Frustration among 13 commuting Pauli strings on six qubits

Each site has a spin ½ with Pauli matrices X, Y, Z, and a string is a product of these. Using the relations among its commuting terms, find the lowest eigenvalue E₀ of
  (a) H = −2Y₁X₂ − 2Z₃X₄ − 2Z₃Z₅ − 2Z₃Z₆ − 2X₄Z₅ + X₄Z₆ − Z₅Z₆ + Z₁Z₂Z₅ − X₁Y₂Z₆ − 2Z₁Z₂Z₆ − Y₁X₂Z₃X₄ − Y₁X₂Z₃Z₅ + Y₁X₂Z₅Z₆
  (b) H = −X₁X₂ − 2X₃X₄ − X₃X₅ − X₃Y₆ + X₄X₅ + X₄Y₆ − X₅Y₆ − Z₁Z₂X₄ − 2Y₁Y₂X₄ + 2Z₁Z₂X₅ − Y₁Y₂X₅ + 2Y₁Y₂Y₆ − 2Z₁Z₂Y₆
  (c) H = −3Z₁X₂ − 3Z₃X₄ − 3Z₃Z₆ − 5X₄X₅ − 2X₄Z₆ − 3X₅Z₆ + 4Y₁Y₂Z₃ + 4Y₁Y₂X₄ + 4Y₁Y₂X₅ − 5Y₁Y₂Z₆ − 2X₁Z₂Z₆ − 5Z₁X₂Z₃X₅ − 2Z₁X₂X₅Z₆

(a) Give each string the sign that H favours: g₁ = Y₁X₂, g₂ = Z₃X₄, g₃ = Z₃Z₅, g₄ = Z₃Z₆, g₅ = X₄Z₅, g₆ = −X₄Z₆, g₇ = Z₅Z₆, g₈ = −Z₁Z₂Z₅, g₉ = X₁Y₂Z₆, g₁₀ = Z₁Z₂Z₆, g₁₁ = Y₁X₂Z₃X₄, g₁₂ = Y₁X₂Z₃Z₅, g₁₃ = −Y₁X₂Z₅Z₆. With the projectors uₖ = (1 − gₖ)/2,
  H = −19 + 4u₁ + 4u₂ + 4u₃ + 4u₄ + 4u₅ + 2u₆ + 2u₇ + 2u₈ + 2u₉ + 4u₁₀ + 2u₁₁ + 2u₁₂ + 2u₁₃.

Where a product is −1, at least one factor is −1. Among the frustrated products are
  g₂g₄g₆ = (X₄Z₆)(−X₄Z₆) = −1, so u₂ + u₄ + u₆ ≥ 1
  g₄g₁₂g₁₃ = (Y₁X₂Z₅Z₆)(−Y₁X₂Z₅Z₆) = −1, so u₄ + u₁₂ + u₁₃ ≥ 1
  g₇g₈g₁₀ = (−Z₁Z₂Z₆)(Z₁Z₂Z₆) = −1, so u₇ + u₈ + u₁₀ ≥ 1
With weights 2, 2 and 2 they add up to 2u₂ + 4u₄ + 2u₆ + 2u₇ + 2u₈ + 2u₁₀ + 2u₁₂ + 2u₁₃ ≥ 6. No coefficient exceeds H's, so E₀ ≥ −19 + 6 = −13.

The strings g₁, g₂, g₃, g₄ and g₈ are independent, so some state has g₁ = g₂ = g₃ = g₄ = 1, g₈ = −1. In it
  g₅ = g₂g₃ = 1
  g₆ = −g₂g₄ = −1
  g₇ = g₃g₄ = 1
  g₉ = −g₁g₃g₄g₈ = 1
  g₁₀ = −g₃g₄g₈ = 1
  g₁₁ = g₁g₂ = 1
  g₁₂ = g₁g₃ = 1
  g₁₃ = −g₁g₃g₄ = −1
It pays for g₆, g₈ and g₁₃, and has energy −19 + 2 + 2 + 2 = −13. The bounds meet, so E₀ = −13.

(b) Let g₁ = X₁X₂, g₂ = X₃X₄, g₃ = X₃X₅, g₄ = X₃Y₆, g₅ = −X₄X₅, g₆ = −X₄Y₆, g₇ = X₅Y₆, g₈ = Z₁Z₂X₄, g₉ = Y₁Y₂X₄, g₁₀ = −Z₁Z₂X₅, g₁₁ = Y₁Y₂X₅, g₁₂ = −Y₁Y₂Y₆, g₁₃ = Z₁Z₂Y₆. Then
  H = −18 + 2u₁ + 4u₂ + 2u₃ + 2u₄ + 2u₅ + 2u₆ + 2u₇ + 2u₈ + 4u₉ + 4u₁₀ + 2u₁₁ + 4u₁₂ + 4u₁₃.

Among the frustrated products are
  g₁g₈g₉ = (−Y₁Y₂X₄)(Y₁Y₂X₄) = −1, so u₁ + u₈ + u₉ ≥ 1
  g₂g₃g₅ = (X₄X₅)(−X₄X₅) = −1, so u₂ + u₃ + u₅ ≥ 1
  g₂g₄g₆ = (X₄Y₆)(−X₄Y₆) = −1, so u₂ + u₄ + u₆ ≥ 1
  g₇g₁₁g₁₂ = (Y₁Y₂Y₆)(−Y₁Y₂Y₆) = −1, so u₇ + u₁₁ + u₁₂ ≥ 1
With weights 2, 2, 2 and 2 they add up to 2u₁ + 4u₂ + 2u₃ + 2u₄ + 2u₅ + 2u₆ + 2u₇ + 2u₈ + 2u₉ + 2u₁₁ + 2u₁₂ ≥ 8, so E₀ ≥ −18 + 8 = −10.

The strings g₁, g₂, g₃, g₄ and g₈ are independent, so some state has g₁ = g₂ = g₃ = 1, g₄ = g₈ = −1. In it
  g₅ = −g₂g₃ = −1
  g₆ = −g₂g₄ = 1
  g₇ = g₃g₄ = −1
  g₉ = −g₁g₈ = 1
  g₁₀ = −g₂g₃g₈ = 1
  g₁₁ = −g₁g₂g₃g₈ = 1
  g₁₂ = g₁g₂g₄g₈ = 1
  g₁₃ = g₂g₄g₈ = 1
It pays for g₄, g₅, g₇ and g₈, and has energy −18 + 2 + 2 + 2 + 2 = −10. The bounds meet, so E₀ = −10.

(c) Let g₁ = Z₁X₂, g₂ = Z₃X₄, g₃ = Z₃Z₆, g₄ = X₄X₅, g₅ = X₄Z₆, g₆ = X₅Z₆, g₇ = −Y₁Y₂Z₃, g₈ = −Y₁Y₂X₄, g₉ = −Y₁Y₂X₅, g₁₀ = Y₁Y₂Z₆, g₁₁ = X₁Z₂Z₆, g₁₂ = Z₁X₂Z₃X₅, g₁₃ = Z₁X₂X₅Z₆. Then
  H = −45 + 6u₁ + 6u₂ + 6u₃ + 10u₄ + 4u₅ + 6u₆ + 8u₇ + 8u₈ + 8u₉ + 10u₁₀ + 4u₁₁ + 10u₁₂ + 4u₁₃.

Among the frustrated products are
  g₃g₇g₁₀ = (−Y₁Y₂Z₆)(Y₁Y₂Z₆) = −1, so u₃ + u₇ + u₁₀ ≥ 1
  g₅g₈g₁₀ = (−Y₁Y₂Z₆)(Y₁Y₂Z₆) = −1, so u₅ + u₈ + u₁₀ ≥ 1
  g₆g₉g₁₀ = (−Y₁Y₂Z₆)(Y₁Y₂Z₆) = −1, so u₆ + u₉ + u₁₀ ≥ 1
  g₉g₁₁g₁₃ = (−Z₁X₂X₅Z₆)(Z₁X₂X₅Z₆) = −1, so u₉ + u₁₁ + u₁₃ ≥ 1
With weights 2, 4, 4 and 4 they add up to 2u₃ + 4u₅ + 4u₆ + 2u₇ + 4u₈ + 8u₉ + 10u₁₀ + 4u₁₁ + 4u₁₃ ≥ 14, so E₀ ≥ −45 + 14 = −31.

The strings g₁, g₂, g₃, g₄ and g₇ are independent, so some state has g₁ = g₂ = g₃ = g₄ = g₇ = 1. In it
  g₅ = g₂g₃ = 1
  g₆ = g₂g₃g₄ = 1
  g₈ = g₂g₇ = 1
  g₉ = g₂g₄g₇ = 1
  g₁₀ = −g₃g₇ = −1
  g₁₁ = −g₁g₃g₇ = −1
  g₁₂ = g₁g₂g₄ = 1
  g₁₃ = g₁g₂g₃g₄ = 1
It pays for g₁₀ and g₁₁, and has energy −45 + 10 + 4 = −31. The bounds meet, so E₀ = −31.